Lower bounds from smaller clusters, for α p̄ μ⁻ μ⁻

Four point charges move in continuous three-dimensional space, with H = Σ pᵢ²/2mᵢ + Σᵢ<ⱼ qᵢqⱼ/rᵢⱼ and ħ = 1. Particles 1 to 4 are α, p̄, μ⁻, μ⁻, with charges +2, −1, −1, −1 and masses 35.28, 8.88, 1, 1 in muon masses, so that energies are in muonic hartree. Only Coulomb forces act, and nothing decays. E is the bottom of the spectrum, at zero total momentum, with identical particles symmetric in space. Labels such as 12 name groups of particles. Bound E by splitting H.

Bounds are rounded outwards (lower ones down, upper ones up), with each ν in the sums over pairs rounded down. Gaps, and percentages of them, come from the printed numbers.

If H is split into pieces, E is at least the sum of their ground energies. An attraction −g/r with kinetic energy νk²/2, where the momentum k is conjugate to the separation, has the ground energy −g²/(2ν). An isolated pair has ν = 1/mᵢ + 1/mⱼ:
attracting pairs | g | ν | energy alone
12 | 2 | 1/35.28 + 1/8.88 | −14.19
13, 14 | 2 | 1/35.28 + 1 | −1.945

Drop the repulsions (23, 24, 34) and divide each particle's kinetic energy equally among its attractions. Rounded down, the pairs get ν₁₂ = 0.1220; ν₁₃ = ν₁₄ = 1.009, so E ≥ −½[4/0.1220 + 2 × 4/1.009] ≥ −20.358. Better, particle 1 gives all to 12. Then ν₁₂ = 0.1409; ν₁₃ = ν₁₄ = 1, and E ≥ −½[4/0.1409 + 2 × 4/1] ≥ −18.195.

At zero total momentum p₁ can be eliminated, and any combination Σcₙpₙ with cⱼ − cᵢ = 1 (and c₁ = 0) is conjugate to the separation of i and j. A semidefinite program picks
k₁₂ = p₂ + 0.177p₃ + 0.177p₄, ν₁₂ = 0.1407
k₁₃ = 0.003p₂ + p₃ + 0.012p₄, ν₁₃ = 1.022
k₁₄ = 0.003p₂ + 0.012p₃ + p₄, ν₁₄ = 1.022
To three decimals, Σνk² is 0.141p₂² + 1.027p₃² + 1.027p₄² + 0.056p₂·p₃ + 0.056p₂·p₄ + 0.058p₃·p₄, and twice the kinetic energy is 0.141p₂² + 1.028p₃² + 1.028p₄² + 0.057p₂·p₃ + 0.057p₂·p₄ + 0.057p₃·p₄. Unrounded, the latter minus the former is positive semidefinite. So E ≥ −½[4/0.1407 + 2 × 4/1.022] ≥ −18.129.

A triple can also keep part of a repulsion. Each takes a positive part of the kinetic form, which fixes its three ν (rounded here, with their shares of the isolated values; the rest of each is spent in triples that lack that pair). Its energy is at least inf (hφ)/φ for its Hamiltonian h and any φ > 0 (Barta). Here log φ is a polynomial of 255 terms in compactified distances, and Bernstein expansions verify the infimum. With optimized shares:
123 (and likewise 124): potential −1/r₁₂ − 1.04/r₁₃ + 1/r₂₃, with ν₁₂ = 0.07048 (50%), ν₁₃ = 0.10933 (11%), ν₂₃ = 0.14697 (13%). Its pair 12 alone would have −7.094, and the triple is above −7.1289.
134: potential −0.96/r₁₃ − 0.96/r₁₄ + 1/r₃₄, with ν₁₃ = 0.9169 (89%), ν₁₄ = 0.9169 (89%), ν₃₄ = 1.7659 (88%). Its pair 13 alone would have −0.5026, and the triple is above −0.5209.
So E ≥ −2 × 7.1289 − 0.5209 ≥ −14.779.

From above, 200 correlated Gaussians give E ≤ −14.712, in ball arithmetic. Relative to that energy:
pieces | E ≥ | gap | seconds
pairs, equal shares | −20.358 | 38% | –
pairs, tuned shares | −18.195 | 24% | –
pairs, mixed momenta | −18.129 | 23% | 0.03
triples | −14.779 | 0.46% | 35
Thus −14.779 ≤ E ≤ −14.712, from the row for triples. Triples close 98% of the gap that pairs leave.

The rest is uncertified. The triples' own trial energies add up to −14.717, so up to about 93% of their gap comes from bounding them, and the rest from the splitting. With the repulsions dropped, the best triples would give about −18.1. In the Gaussian state the repulsion is 1.35 (23, 24) and 0.307 (34), or 48% of the pairs' gap of 3.417. Each triple's mean in that state exceeds its bound. The last column is the loss, relative to |E|, of the best splitting without that triple and its copies.
triple | mean | excess, over all copies | loss without it
123 (×2) | −7.0991 | 0.0596 | 16%
134 | −0.5147 | 0.0062 | 3.2%

The relaxations' optimal ⟨1/r⟩, beside the Gaussian state's:
pairs | coupling | pairs' optimum | triples' optimum | Gaussians
12 | −2 | 14.2 | 14 | 14.2
13, 14 | −2 | 1.96 | 0.70 | 0.681
23, 24 | +1 | dropped | 0.69 | 0.675
34 | +1 | dropped | 0.31 | 0.307